Thermal magnetization of the spin-½ transverse-field Ising antiferromagnet on the kagome lattice at T = 6

The infinite kagome lattice has sites A, B and C in each cell (x,y). The bonds are A–B, A–B(−1,0), A–C, A–C(0,−1), B–C, B–C(1,−1) and their translates, where a bare letter means cell 0. Each site has Pauli matrices X, Y, Z, and H is the sum of XᵢXⱼ over bonds and −2 Zᵢ over sites. Bound ⟨Z₁⟩, where spin 1 is on A, in any equilibrium state at temperature T = 6 that has all of H's symmetries.

Bounds are rounded outwards (lower ones down, upper ones up), unless marked "about". Gaps come from the printed numbers.

In equilibrium no local operator a can lower the free energy, which gives the energy–entropy balance ⟨a†[H,a]⟩/T ≥ ⟨a†a⟩ ln(⟨a†a⟩/⟨aa†⟩). The right side is convex, and so at least its tangent (1 + t)⟨a†a⟩ − c⟨aa†⟩ whenever c ≥ eᵗ.

Number the nearby sites 2 = B, 3 = B(−1,0), 4 = C, 5 = C(0,−1), 6 = A(1,0), 7 = C(1,−1). Then [H, X₁] = −4iY₁ and [H, Z₁] = −2iY₁X₂ − 2iY₁X₃ − 2iY₁X₄ − 2iY₁X₅, and so on. Symmetry, with complex conjugation, reduces the averages needed below to m₁ = ⟨Z₁⟩ and m₂ = ⟨X₁X₂⟩. Each inequality is scaled to whole numbers.

For a lower bound:
a = X₂ + iY₂ has ⟨a†a⟩ = 2 − 2m₁, ⟨aa†⟩ = 2 + 2m₁ and ⟨a†[H,a]⟩ = −8 + 8m₁ − 8m₂, and with t = −1/4, c = 11/14 gives −53 + 185m₁ − 56m₂ ≥ 0.
The positive operator (1 + X₂X₄)(1 + X₁X₄) gives 1 + 3m₂ ≥ 0.
Added with weights 1, 18, these make −35 + 185m₁ − 2m₂ ≥ 0. As no m exceeds 1 in size, m₁ ≥ 33/185, about 0.178.

For an upper bound:
a = X₂ − iY₂ has ⟨a†a⟩ = 2 + 2m₁, ⟨aa†⟩ = 2 − 2m₁ and ⟨a†[H,a]⟩ = 8 + 8m₁ − 8m₂, and with t = 1, c = 11/4 gives 17 − 49m₁ − 8m₂ ≥ 0.
The positive operator (1 + X₂X₄)(1 + X₁X₄) gives 1 + 3m₂ ≥ 0.
Added with weights 2, 5, these make 39 − 98m₁ − m₂ ≥ 0. As no m exceeds 1 in size, m₁ ≤ 20/49, about 0.408.

Imposing this for every a on k connected sites, at 12 equally spaced t up to ±1.1, with stationarity and positive density matrices on k + 1 sites, is a semidefinite program. Gaps are relative to the last interval's midpoint, 0.310.
k | shapes of k sites | unknown averages | m₁ ≥ | m₁ ≤ | gap | time
1 | 1 | 4 | 0.153 | 0.459 | 99% | 0.08 s
2 | 1 | 23 | 0.244 | 0.355 | 36% | 0.2 s
3 | 3 | 139 | 0.279 | 0.340 | 20% | 4 s

At k = 3, the range is [−0.923, 0.956] without the balance inequalities, [0.279, 0.611] with only the negative t, [0.213, 0.340] with only the positive t, and [0.275, 0.344] with four t up to ±0.9. Leaving out stationarity gives [0.272, 0.343]. At other temperatures, with the t spaced to suit, it is [0.080, 0.086] at T = 24, [0.154, 0.173] at T = 12, [0.452, 0.600] at T = 3 and [0.633, 0.850] at T = 3/2.